Three Coulomb attractions of strengths 3, 4 and 1 between masses 1, 3 and 4

In the 3D continuum (ħ = 1), three particles with masses 1, 3 and 4 have
H = p₁²/2 + p₂²/6 + p₃²/8 − 3/r₁₂ − 4/r₁₃ − 1/r₂₃.
E is the bottom of the spectrum at zero total momentum.

Final and intermediate bounds are rounded outwards (lower ones down, upper ones up), with their coefficients rounded in the safe direction and the minima after the result to the nearest. Gaps come from the printed bounds.

1. Pairs. If the momentum k is conjugate to a separation r, then ak² − g/r is a hydrogen atom, so at least −g²/(4a). A sum of such terms is at least the sum of their minima. If each particle splits its kinetic energy equally among its pairs, they get a = 1/3, 5/16, 7/48, and E ≥ −(9/(1/3) + 16/(5/16) + 1/(7/48))/4 = −2977/140 ≥ −21.27.

2. Pairs at zero total momentum. Each of these momenta is conjugate to its pair's separation, and is squared using p₁ + p₂ + p₃ = 0:
k₁₂ = p₁/2 − p₂/2, k₁₂² = p₁²/2 + p₂²/2 − p₃²/4
k₁₃ = 5p₁/8 − 3p₃/8, k₁₃² = 5p₁²/8 − 15p₂²/64 + 3p₃²/8
k₂₃ = 2p₂/3 − p₃/3, k₂₃² = −2p₁²/9 + 2p₂²/3 + p₃²/3
The kinetic energy is at least 5k₁₂²/12 + 32k₁₃²/63 + 13k₂₃²/112, term by term:
p₁²: (1/2)(5/12) + (5/8)(32/63) − (2/9)(13/112) = 1/2
p₂²: (1/2)(5/12) − (15/64)(32/63) + (2/3)(13/112) = 1/6
p₃²: −(1/4)(5/12) + (3/8)(32/63) + (1/3)(13/112) = 1/8
So E ≥ −(9/(5/12) + 16/(32/63) + 1/(13/112))/4 = −8023/520 ≥ −15.43.

3. Local energy. The positive ψ = exp(−9r₁₂/4 − 3.2r₁₃ − 12r₂₃/7) cancels every 1/r, and by Barta's inequality E is at least the least value of
Hψ/ψ = −27/8 − 6.4 − 6/7 − 7.2·cos θ₁ − (9/7)·cos θ₂ − (48/35)·cos θ₃,
where θᵢ is the triangle's angle at i. With unit vectors eᵢ along the opposite sides, taken round the triangle, Σ wᵢ cos θᵢ = w₁w₂w₃(Σ 1/wᵢ² − |Σ eᵢ/wᵢ|²)/2. Dropping the square leaves (7.2·(48/35)/(9/7) + 7.2·(9/7)/(48/35) + (48/35)·(9/7)/7.2)/2 = 71907/9800. So E ≥ −17.97.

4. A trial state. Any state's mean energy bounds E from above. Put r₁₂ = x + y, r₁₃ = x + z, r₂₃ = y + z, with volume r₁₂r₁₃r₂₃ dx dy dz. For the weight exp(−αx − βy − γz), let Π = αβγ. In units of 1/Π³, the overlap (the integral of 1) is 2(α + β + γ)(αβ + αγ + βγ) − 4Π, and the integral of 1/r₁₂ is 2α²β² + (α + β + γ)Π. By parts, ψ = e^(−F) has ⟨p²⟩ = ⟨∇²F⟩/2. Take ψ = exp(−r₁₂ − 3r₁₃/2 − 3r₂₃/2).
ψ² has (α, β, γ) = (5, 5, 6), Π = 150 and overlap 2·16·85 − 4·150 = 2120. 1/r₁₂ gives 2·25² + 2400 = 3650, 1/r₁₃ gives 2·30² + 2400 = 4200 and 1/r₂₃ gives 2·30² + 2400 = 4200.
Then p₁² gives 3650 + (3/2)·4200 = 9950, p₂² gives 3650 + (3/2)·4200 = 9950 and p₃² gives (3/2)·4200 + (3/2)·4200 = 12600. The kinetic energy is (1/2)·9950 + (1/6)·9950 + (1/8)·12600 = 24625/3 and the net attraction is 3·3650 + 4·4200 + 4200 = 31950.
Multiplying the exponents by λ gives ⟨H⟩ ≤ 3.8719λ² − 15.070λ. At λ ≈ 1.946, E ≤ −15.070²/(4·3.8719) ≤ −14.66.

Result: −15.43 ≤ E ≤ −14.66. Relative to the trial state's total binding, 14.66, the gaps are 45.1% (equal shares), 5.3% (tuned shares) and 22.6% (local energy). A large basis gives −14.75 (uncertified), 0.68 above the lower bound and 0.09 below the upper.

In the trial state at λ = 1.946, ⟨p₁²⟩ ≈ 17.773, ⟨p₂²⟩ ≈ 17.773 and ⟨p₃²⟩ ≈ 22.507. The pair terms of step 2 then average:
12: (5/12)·12.146 − 3·3.3504 ≈ −4.99, against the minimum −5.40
13: (32/63)·15.383 − 4·3.8553 ≈ −7.61, against the minimum −7.87
23: (13/112)·15.401 − 3.8553 ≈ −2.07, against the minimum −2.15

Second case. Three particles with masses 1, 3 and 4 have
H = p₁²/2 + p₂²/6 + p₃²/8 − 3/r₁₂ − 4/r₁₃ − 3/r₂₃.

1. Pairs. If each particle splits its kinetic energy equally among its pairs, they get a = 1/3, 5/16, 7/48, and E ≥ −(9/(1/3) + 16/(5/16) + 9/(7/48))/4 = −4897/140 ≥ −34.98.

2. Pairs at zero total momentum.
k₁₂ = 0.7p₁ − 0.3p₂, k₁₂² = 0.7p₁² + 0.3p₂² − 0.21p₃²
k₁₃ = 3p₁/4 − p₃/4, k₁₃² = 3p₁²/4 − 3p₂²/16 + p₃²/4
k₂₃ = 0.6p₂ − 0.4p₃, k₂₃² = −0.24p₁² + 0.6p₂² + 0.4p₃²
The kinetic energy is at least 0.347k₁₂² + 0.417k₁₃² + 0.234k₂₃², term by term:
p₁²: 0.7·0.347 + (3/4)·0.417 − 0.24·0.234 ≤ 1/2
p₂²: 0.3·0.347 − (3/16)·0.417 + 0.6·0.234 ≤ 1/6
p₃²: −0.21·0.347 + (1/4)·0.417 + 0.4·0.234 ≤ 1/8
So E ≥ −(9/0.347 + 16/0.417 + 9/0.234)/4 ≥ −25.70.

3. Local energy. The positive ψ = exp(−9r₁₂/4 − 3.2r₁₃ − 36r₂₃/7) cancels every 1/r, and by Barta's inequality E is at least the least value of
Hψ/ψ = −27/8 − 6.4 − 54/7 − 7.2·cos θ₁ − (27/7)·cos θ₂ − (144/35)·cos θ₃,
where θᵢ is the triangle's angle at i. Dropping the square leaves (7.2·(144/35)/(27/7) + 7.2·(27/7)/(144/35) + (144/35)·(27/7)/7.2)/2 = 81507/9800. So E ≥ −25.81.

4. A trial state. Take ψ = exp(−r₁₂ − 3r₁₃/2 − 5r₂₃/2).
ψ² has (α, β, γ) = (5, 7, 8), Π = 280 and overlap 2·20·131 − 4·280 = 4120. 1/r₁₂ gives 2·35² + 5600 = 8050, 1/r₁₃ gives 2·40² + 5600 = 8800 and 1/r₂₃ gives 2·56² + 5600 = 11872.
Then p₁² gives 8050 + (3/2)·8800 = 21250, p₂² gives 8050 + (5/2)·11872 = 37730 and p₃² gives (3/2)·8800 + (5/2)·11872 = 42880. The kinetic energy is (1/2)·21250 + (1/6)·37730 + (1/8)·42880 = 66820/3 and the net attraction is 3·8050 + 4·8800 + 3·11872 = 94966.
Multiplying the exponents by λ gives ⟨H⟩ ≤ 5.4062λ² − 23.05λ. At λ ≈ 2.132, E ≤ −23.05²/(4·5.4062) ≤ −24.56.

Result: −25.70 ≤ E ≤ −24.56. Relative to the trial state's total binding, 24.56, the gaps are 42.4% (equal shares), 4.6% (tuned shares) and 5.1% (local energy). A large basis gives −24.60 (uncertified).

In the trial state at λ = 2.132, ⟨p₁²⟩ ≈ 23.444, ⟨p₂²⟩ ≈ 41.626 and ⟨p₃²⟩ ≈ 47.308. The pair terms of step 2 then average:
12: 0.347·18.964 − 3·4.1657 ≈ −5.92, against the minimum −6.48
13: 0.417·21.605 − 4·4.5538 ≈ −9.21, against the minimum −9.59
23: 0.234·38.272 − 3·6.1435 ≈ −9.47, against the minimum −9.62

Third case. Three particles with masses 1, 3 and 4 have
H = p₁²/2 + p₂²/6 + p₃²/8 − 3/r₁₂ − 6/r₁₃ − 2/r₂₃.

1. Pairs. If each particle splits its kinetic energy equally among its pairs, they get a = 1/3, 5/16, 7/48, and E ≥ −(9/(1/3) + 36/(5/16) + 4/(7/48))/4 = −5937/140 ≥ −42.41.

2. Pairs at zero total momentum.
k₁₂ = p₁/2 − p₂/2, k₁₂² = p₁²/2 + p₂²/2 − p₃²/4
k₁₃ = 0.7p₁ − 0.3p₃, k₁₃² = 0.7p₁² − 0.21p₂² + 0.3p₃²
k₂₃ = 3p₂/4 − p₃/4, k₂₃² = −3p₁²/16 + 3p₂²/4 + p₃²/4
The kinetic energy is at least 0.31k₁₂² + 0.537k₁₃² + 0.165k₂₃², term by term:
p₁²: (1/2)·0.31 + 0.7·0.537 − (3/16)·0.165 ≤ 1/2
p₂²: (1/2)·0.31 − 0.21·0.537 + (3/4)·0.165 ≤ 1/6
p₃²: −(1/4)·0.31 + 0.3·0.537 + (1/4)·0.165 ≤ 1/8
So E ≥ −(9/0.31 + 36/0.537 + 4/0.165)/4 ≥ −30.08.

3. Local energy. The positive ψ = exp(−9r₁₂/4 − 4.8r₁₃ − 24r₂₃/7) cancels every 1/r, and by Barta's inequality E is at least the least value of
Hψ/ψ = −27/8 − 14.4 − 24/7 − 10.8·cos θ₁ − (18/7)·cos θ₂ − (144/35)·cos θ₃,
where θᵢ is the triangle's angle at i. With unit vectors eᵢ along the opposite sides, taken round the triangle, Σ wᵢ cos θᵢ = w₁w₂w₃(Σ 1/wᵢ² − |Σ eᵢ/wᵢ|²)/2. Here that vector's length is at least 7/18 − 5/54 − 35/144 ≥ 0, so the cosine terms are largest on a line with particle 2 in the middle, where they give 10.8 + 144/35 − 18/7 = 432/35. So E ≥ −33.55.

4. A trial state. Take ψ = exp(−r₁₂/2 − r₁₃ − r₂₃).
ψ² has (α, β, γ) = (3, 3, 4), Π = 36 and overlap 2·10·33 − 4·36 = 516. 1/r₁₂ gives 2·9² + 360 = 522, 1/r₁₃ gives 2·12² + 360 = 648 and 1/r₂₃ gives 2·12² + 360 = 648.
Then p₁² gives (1/2)·522 + 648 = 909, p₂² gives (1/2)·522 + 648 = 909 and p₃² gives 648 + 648 = 1296. The kinetic energy is (1/2)·909 + (1/6)·909 + (1/8)·1296 = 768 and the net attraction is 3·522 + 6·648 + 2·648 = 6750.
Multiplying the exponents by λ gives ⟨H⟩ ≤ 1.4884λ² − 13.081λ. At λ ≈ 4.394, E ≤ −13.081²/(4·1.4884) ≤ −28.74.

Result: −30.08 ≤ E ≤ −28.74. Relative to the trial state's total binding, 28.74, the gaps are 47.6% (equal shares), 4.7% (tuned shares) and 16.7% (local energy). A large basis gives −28.83 (uncertified).

In the trial state at λ = 4.394, ⟨p₁²⟩ ≈ 34.012, ⟨p₂²⟩ ≈ 34.012 and ⟨p₃²⟩ ≈ 48.493. The pair terms of step 2 then average:
12: 0.31·21.889 − 3·4.4451 ≈ −6.55, against the minimum −7.26
13: 0.537·31.214 − 6·5.5180 ≈ −16.35, against the minimum −16.76
23: 0.165·31.255 − 2·5.5180 ≈ −5.88, against the minimum −6.06